Spin conditions in density-matrix bounds: LiAs, (4e, 7o)

The bond length is set to 2.42 Å. H is the Coulomb Hamiltonian of 4 electrons in the 7 natural orbitals of a CASSCF/def2-SVP solution, averaged equally over ³A₂ and ¹A₂, with 16 inner orbitals (9 a₁, 1 a₂, 3 b₁, 3 b₂) kept full. This finite model is defined by its integrals in double precision, and its lower bounds say nothing about the continuum.

Orbitals (C2v labels; main atomic weights; outer means beyond the valence shells):
1 (a₁): σ on As; As 4s 51%, As 4p 47%
2 (b₁), 3 (b₂): As 4pπ
4 (a₁): outer σ
5 (b₁), 6 (b₂): outer As dπ
7 (a₁): outer As dδ

The determinant Φ with occupations |2110000⟩ and unpaired spins up lies at −2241.3604 hartree. E is H's lowest triplet eigenvalue, in millihartree (mEh) from there, and −E will be called the correlation energy. How much does each way of imposing the spin tighten the lower bound, and can the bounds order the triplet and the singlet of this H?

Energy bounds are rounded outwards (lower ones down, upper ones up). The gaps and percentages that follow come from the printed numbers, and are rounded up where marked ≤.

⟨H⟩ is linear in the one- and two-electron density matrices (the moments), so its minimum under conditions that every state obeys is a lower bound, here certified in interval arithmetic. The minimizing moments are called the optimum. With annihilators a, occupations n = a†a and their total N, ⟨B†B⟩ ≥ 0 for any linear combination B of monomials aa (D), a†a† (Q) or a†a (G). For aaa (T1) or a†aa (T2), the three-electron terms cancel in ⟨B†B + BB†⟩ ≥ 0. T2′ is ⟨B†B + CC†⟩ ≥ 0, where C is of type a†aa and B adds single annihilators to it.

Full CI (56 ³A₂ functions) gives a state Ψ with the leading weights |2110000⟩ 0.974, |1110001⟩ 0.0046, |0112000⟩ 0.0034, |0210100⟩ 0.0025, |0120010⟩ 0.0025, |1011100⟩ 0.0021 and occupations 1.963, 0.998, 0.998, 0.013, 0.010, 0.010, 0.007. Ψ proves E ≤ −31.905 and is numerically exact, so a lower bound's gap to that is its own slack. The lowest singlet (¹A₂, led by |2110000⟩ 0.969, |1110001⟩ 0.011) is at most 2.677 and the lowest quintet (⁵A₂, led by |1111000⟩ 0.989, |1011100⟩ 0.0047) is at most 469.3.

With only ⟨X(N − 4)⟩ = 0, for X = 1 or a†a, every spin is admitted. ⟨X(S_z − 1)⟩ = 0 admits every S ≥ 1. ⟨S²⟩ = 2 on spin-averaged moments admits mixtures, such as 2/3 singlet and 1/3 quintet (2/3×0 + 1/3×6 = 2). Those trial states give 2/3×2.677 + 1/3×469.3 ≈ 158.2, which is above E, so this mixture does no harm. One can also fix ⟨S²⟩ together with any S_z of the triplet. In the top component, S_z = 1, which is Ψ's and has 3 ↑ and 1 ↓ electrons, ⟨S₋S₊⟩ = 2 − 1×2 = 0, so ⟨XS₊⟩ = 0 as well.

Lower bounds on E, with gaps over the correlation energy (– was not run):
imposed | moments | DQG | DQG+T1 | DQG+T1+T2′ | seconds | ⟨S²⟩ at DQG
no spin | 209 | −38.45 (21%) | −37.45 (17%) | −32.151 (0.77%) | 0.1/0.2/1.1 | 1.97
S², averaged | 209 | −38.29 (20%) | −36.80 (15%) | −32.143 (0.75%) | 0.1/0.2/1 | 2.00
S_z = 1 alone | 503 | −32.770 (2.7%) | −32.151 (0.77%) | – | 0.4/0.8 | 2.00
S², S_z = 0 | 503 | −36.78 (15%) | −35.45 (11%) | – | 0.4/0.8 | 2.00
S², S_z = 1, S₊ | 503 | −32.753 (2.7%) | −32.150 (0.77%) | −31.906 (≤ 0.0032%) | 0.4/0.8/4.7 | 2.00

The top component closes 87% of the averaged DQG gap.

Even in the top component, the DQG optimum violates T1, for example on orbitals 2, 3 [As 4pπ], 5, 6 [outer As dπ] and 7 [outer As dδ]. Take B₁ = a₇↑a₆↑a₅↑ and B₂ = a₇↑a₃↑a₂↑ (braces are anticommutators).
rounded mean of | Ψ | DQG
{B₁†, B₁} = n₅↑n₆↑n₇↑ + (1−n₅↑)(1−n₆↑)(1−n₇↑) = 1 − n₅↑ − n₆↑ − n₇↑ + n₅↑n₆↑ + n₅↑n₇↑ + n₆↑n₇↑ | 0.9792 | 0.9829
{B₂†, B₂} = n₂↑n₃↑n₇↑ + (1−n₂↑)(1−n₃↑)(1−n₇↑) | 0.0012 | 0.0000
{B₁†, B₂} = [n₇↑ + (1−n₇↑)]a†₅↑a†₆↑a₃↑a₂↑ = a†₅↑a†₆↑a₃↑a₂↑ | 0.0294 | 0.0411
In the last column B₂ has a mean square of about zero, which by Cauchy–Schwarz leaves no room for such a cross term. For B = B₁ − 15B₂, ⟨B†B + BB†⟩ = 0.9829 + 225×0.0000 − 30×0.0411 = −0.2501, against 0.3672 in Ψ. Alone, this 2×2 block gives E ≥ −32.663, closing 11% of the gap.

There too, the DQG optimum violates T2, for example on orbitals 2, 3 [As 4pπ] and 7 [outer As dδ]. For B = a†₃↓a₇↑a₂↑, {B†, B} = n₂↑(1−n₃↓)n₇↑ + (1−n₂↑)n₃↓(1−n₇↑) = n₃↓ − n₂↑n₃↓ + n₂↑n₇↑ − n₃↓n₇↑ has the mean 0.0013 in Ψ, but −0.0004 in that optimum. Alone, this inequality gives E ≥ −32.747, closing 0.7% of the gap.

With averaged moments, the DQG optimum violates T1, for example on orbitals 1 [σ on As], 2, 3 [As 4pπ] and 7 [outer As dδ]. Take B₁ = a₇↓a₃↑a₂↑, B₂ = a₇↑a₃↓a₂↑, B₃ = a₃↓a₂↑a₁↑ and B₄ = a₃↑a₂↓a₁↑, with {B₂†, B₄} = 0.
rounded mean of | averaged Ψ | DQG
{B₁†, B₁} = n₂↑n₃↑n₇↓ + (1−n₂↑)(1−n₃↑)(1−n₇↓) = 1 − n₂↑ − n₃↑ − n₇↓ + n₂↑n₃↑ + n₂↑n₇↓ + n₃↑n₇↓ | 0.3311 | 0.3341
{B₂†, B₂} = n₂↑n₃↓n₇↑ + (1−n₂↑)(1−n₃↓)(1−n₇↑) | 0.1698 | 0.1683
{B₃†, B₃} = n₁↑n₂↑n₃↓ + (1−n₁↑)(1−n₂↑)(1−n₃↓) | 0.1678 | 0.1680
{B₄†, B₄} = n₁↑n₂↓n₃↑ + (1−n₁↑)(1−n₂↓)(1−n₃↑) | 0.1678 | 0.1680
{B₁†, B₂} = [n₂↑ + (1−n₂↑)]a†₃↑a†₇↓a₇↑a₃↓ = a†₃↑a†₇↓a₇↑a₃↓ | 0.0002 | −0.0007
{B₁†, B₃} = −[n₂↑ + (1−n₂↑)]a†₃↑a†₇↓a₃↓a₁↑ = −a†₃↑a†₇↓a₃↓a₁↑ | −0.0161 | −0.0202
{B₁†, B₄} = −[n₃↑ + (1−n₃↑)]a†₂↑a†₇↓a₂↓a₁↑ = −a†₂↑a†₇↓a₂↓a₁↑ | 0.0161 | 0.0202
{B₂†, B₃} = [n₂↑n₃↓ − (1−n₂↑)(1−n₃↓)]a†₇↑a₁↑ = −(1 − n₂↑ − n₃↓)a†₇↑a₁↑ | 0.0161 | 0.0202
{B₃†, B₄} = [n₁↑ + (1−n₁↑)]a†₂↑a†₃↓a₃↑a₂↓ = a†₂↑a†₃↓a₃↑a₂↓ | 0.1615 | 0.1651
For B = B₁ − B₂ + 7B₃ − 7B₄, the last column gives ⟨B†B + BB†⟩ = 0.3341 + 0.1683 + 49×0.1680 + 49×0.1680 + 2×0.0007 − 14×0.0202 − 14×0.0202 − 14×0.0202 − 98×0.1651 = −0.0604, against 0.4417 in the averaged Ψ.

The singlet is bounded with averaged moments and ⟨S²⟩ = 0. With the top component's bounds and the two trial energies, that encloses its height above the triplet.
conditions | singlet ≥ | at least | at most
DQG | −2.94 | −2.94 − (−31.905) = 28.965 | 2.677 − (−32.753) = 35.430
DQG+T1 | −2.39 | −2.39 − (−31.905) = 29.515 | 2.677 − (−32.150) = 34.827
DQG+T1+T2′ | 2.526 | 2.526 − (−31.905) = 34.431 | 2.677 − (−31.906) = 34.583
DQG proves that the triplet is the lower of the two in these orbitals, and the last rung pins the splitting to a width of 0.152, or 0.44% of the trial energies' difference.